Random pinning in a harmonic Kekulé honeycomb lattice: the zero-point energy

Atoms of mass 1 on the infinite Kekulé honeycomb lattice (disjoint hexagons, joined by link bonds) have one displacement x each. A site has 2 hexagon bonds and 1 link bond. A bond costs ½K(x_i − x_j)², with K = 2 (hexagon) and 1 (link), and each site has a tether 2x². Independently, with probability 1/3, each tether has its stiffness multiplied by 4.
Bound the quantum ground-state energy per atom, e, with ħ = 1.

Bounds and ranges, including those in percent, are rounded outwards (lower ends down, upper ends up). Gaps and other percentages come from the printed bounds.

Let ξ = 1 or 4 be the factor on a tether's stiffness, so that ξ_k = ⟨ξᵏ⟩ = 2, 6, 22, 86. With D the force-constant matrix in mass-weighted coordinates, e = ½ tr √D per atom. This is 1.477857 to 1.477858 if every ξ = 1, and 2.285382 to 2.285383 if every ξ = 4. It is jointly concave in the ξ's and, as a trace norm, jointly convex in their square roots. By Jensen's inequality, the uniform crystal with ξ = 2 gives e ≤ 1.7905, and that with ξ = 16/9 = ⟨√ξ⟩² gives e ≥ 1.7262. Raising one ξ lowers D^(−1/2), and with it the slope of e in any other, so e is also concave in the probability. Two pure domains thus give e ≥ 2/3 × 1.477857 + 1/3 × 2.285382 ≥ 1.7470.

At most μ₀ = 1 mode per atom can have ω > 0. The moments μ_k = tr Dᵏ per atom are sums over closed walks on the atoms. Staying has the weight (5 + 4ξ)/m, and stepping along a bond −K/m. Using one tether j times brings a factor ξ_j:
μ₁ = 5 + 4ξ₁ = 13
μ₂ = 34 + 40ξ₁ + 16ξ₂ = 210
μ₃ = 260 + 408ξ₁ + 240ξ₂ + 64ξ₃ = 3924
μ₄ = 2104 + 4160ξ₁ + 2976ξ₂ + 288ξ₁² + 1280ξ₃ + 256ξ₄ = 79608

Now 2e sums ω over the modes, and μ_k sums ω²ᵏ. By Hölder's inequality, e ≤ ½√(μ₀μ₁) ≤ 1.8028 and e ≥ ½√(μ₁³/μ₂) ≥ 1.6172. Polynomials that are nonnegative for ω ≥ 0 and have no odd power beyond ω, summed over the modes, do better:
(ω − 3)²(ω − 5)²(ω² + 16ω + 79) = ω⁶ − 83ω⁴ + 3811ω² − 15360ω + 17775 ≥ 0, so 30720e ≤ 17775μ₀ + 3811μ₁ − 83μ₂ + μ₃, or e ≤ 1.7517.
ω(ω − 3)²(ω − 5)²(79ω³ + 1264ω² + 7201ω + 15360) = 79ω⁸ − 5597ω⁶ + 145549ω⁴ − 2066175ω² + 3456000ω ≥ 0, so 6912000e ≥ 2066175μ₁ − 145549μ₂ + 5597μ₃ − 79μ₄, or e ≥ 1.7315.

Such polynomials with n double roots need the moments up to μ_2n, and the best roots are Gauss nodes. The moments are exact, from an expansion in the fluctuations of ξ with the listed number of terms.
n | μ_2n/μ_(2n−1) | terms | e ≥ | e ≤ | gap/upper bound | seconds from n − 1 to n
2 | 20.3 | 17 | 1.7378 | 1.7505 | 0.73% | 0.002
3 | 21.7 | 50 | 1.74664 | 1.74859 | 0.11% | 0.002
4 | 22.2 | 137 | 1.748206 | 1.748426 | 0.013% | 0.003
5 | 22.5 | 365 | 1.748371 | 1.748410 | 0.0022% | 0.003
6 | 22.7 | 950 | 1.748403 | 1.748408 | 0.00029% | 0.005
In all, 1.748403 ≤ e ≤ 1.748408.

The random mixture lies 0.078% to 0.079% above two pure domains. At other probabilities, with n = 14:
probability | μ₁ | μ₂ | e ≥ | e ≤ | excess over domains
0.1 | 10.2 | 126 | 1.559174 | 1.559175 | 0.036% to 0.037%
0.25 | 12 | 180 | 1.680904 | 1.680905 | 0.069% to 0.070%
0.5 | 15 | 270 | 1.883153 | 1.883154 | 0.081% to 0.082%
0.75 | 18 | 360 | 2.084637 | 2.084638 | 0.054% to 0.055%
0.9 | 19.8 | 414 | 2.205171 | 2.205172 | 0.024% to 0.025%